Stability against breakup of charges (−2, −1, +2, +2) of masses (3, 2, 1, 1) in a plane

Four point charges move in a continuous plane, with H = Σ pᵢ²/2mᵢ + Σᵢ<ⱼ qᵢqⱼ/rᵢⱼ and ħ = 1. Particles 1 to 4 have charges −2, −1, +2, +2 and masses 3, 2, 1, 1. E is the bottom of the spectrum, at zero total momentum, with identical particles symmetric in space. Labels such as 13 name groups of particles. Is there a bound state, and by how much?

All bounds are rounded outwards (lower ones down, upper ones up), with T and the required −V rounded up. Percentages come from the printed numbers and, except the first trial function's, are rounded down.

By the HVZ theorem the continuum starts at the lowest breakup into two fragments. A trial energy proves binding only against lower bounds on those. A fragment with no attraction counts as 0, and a pair with attraction −g/r and ν = 1/mᵢ + 1/mⱼ has −2g²/ν. Triples are bounded below by a verified local energy (Barta) or by their pairs. Upper bounds come from Gaussians or from their own breakups. Rounded outwards:
13, 14: g = 4, ν = 4/3, energy −24
23, 24: g = 2, ν = 1.5, energy [−5.334, −5.333]
123, 124: [−24.124, −24.002], at least 0.0083% below its pair 13
134: [−27.002, −26.730], at least 11% below its pair 13
234: [−5.346, −5.333], not shown to be below its pair 23

The breakups, up to symmetry, are:
fragments | their charges | energy
13 + 24 | 0, +1 | [−29.334, −29.333]
134 + 2 | +2, −1 | [−27.002, −26.730]
123 + 4 | −1, +2 | [−24.124, −24.002]
234 + 1 | +3, −2 | [−5.346, −5.333]
12 + 34 | −3, +4 | 0
The lowest is 13 + 24.

A first trial function is exp(−Σ aᵢⱼrᵢⱼ²), with a₁₃ = a₁₄ = 6.0, a₂₃ = a₂₄ = 1.3 and the rest zero. Its kinetic energy is Σaν ≈ (2 × 6.0 × 4/3 + 2 × 1.3 × 1.5) ≈ 19.9. Each ⟨1/r⟩ is √(2π/Ω), where Ω is the pair's resistance in a network of conductances aᵢⱼ: Ω₁₂ = 0.4679, Ω₁₃ = Ω₁₄ = 0.1518, Ω₂₃ = Ω₂₄ = 0.4531, Ω₃₄ = 0.2740. The potential energy is 2 × 3.664 − 8 × 6.434 − 4 × 3.724 + 4 × 4.789 ≈ −39.9. The total, about −20.0, is 32% short of −29.334.

Sums of such Gaussians, symmetrized and with every aᵢⱼ locally optimized as a random search adds terms, under a growing cap on their widths, give in ball arithmetic the upper bounds U. Margins are relative, and rounded down.
Gaussians | U | margin below −29.334 | seconds
1 | −25.2 | −14.1% | 0.03
3 | −30.2 | 2.95% | 0.09
8 | −32.3 | 10.1% | 0.3
20 | −32.932 | 12.2% | 1.2
60 | −33.048 | 12.6% | 3.5
200 | −33.057 | 12.6% | 14

U first passes −29.334 with three Gaussians. The system is bound, by at least 3.72. A separate splitting of H into triples gives E ≥ −37.49, so the binding energy is at most 8.16.

In the last trial state (⟨1/r⟩ is rounded so as to raise the energy, and ⟨r⟩ is uncertified):
pairs | qᵢqⱼ | ⟨1/r⟩ | ⟨r⟩ | ⟨r⟩ of the pair alone
12 | +2 | 3.9814 | 0.385 | –
13, 14 | −4 | 8.8163 | 0.257 | 0.167
23, 24 | −2 | 4.8593 | 0.380 | 0.375
34 | +4 | 3.9726 | 0.395 | –
Its potential energy is thus V ≤ −66.114, and its kinetic energy is found to be T ≤ 21.217/m₁ + 4.7743/m₂ + 11.800/m₃ + 11.800/m₄. For other masses the same state, best dilated, gives E ≤ −V²/(4T). That proves binding if it's below each breakup whose fragments don't have opposite charges, since a 1/r tail binds any that do. For example:
change | T | E ≤ | those breakups ≥ | verdict
m₁ × 0.8 | 34.828 | −31.37 | −27.93 (13 + 24) | bound
m₁ × 1.25 | 31.646 | −34.53 | −30.60 (13 + 24) | bound
m₂ × 0.8 | 33.657 | −32.46 | −28.93 (13 + 24) | bound
m₂ × 1.25 | 32.583 | −33.53 | −29.72 (13 + 24) | bound
m₃ × 0.8 | 36.010 | −30.34 | −28.58 (14 + 23) | bound
m₃ × 1.25 | 30.700 | −35.59 | −33.57 (13 + 24) | bound
m₃ and m₄ × 0.8 | 38.960 | −28.04 | −24.79 (13 + 24) | bound
m₃ and m₄ × 1.25 | 28.340 | −38.55 | −34.39 (13 + 24) | bound
At the original masses it's enough that −V ≥ 62.283 > √(4 × 33.060 × 29.334). The repulsions add up to at most 23.86 and can only raise thresholds, so they could all be 16% stronger.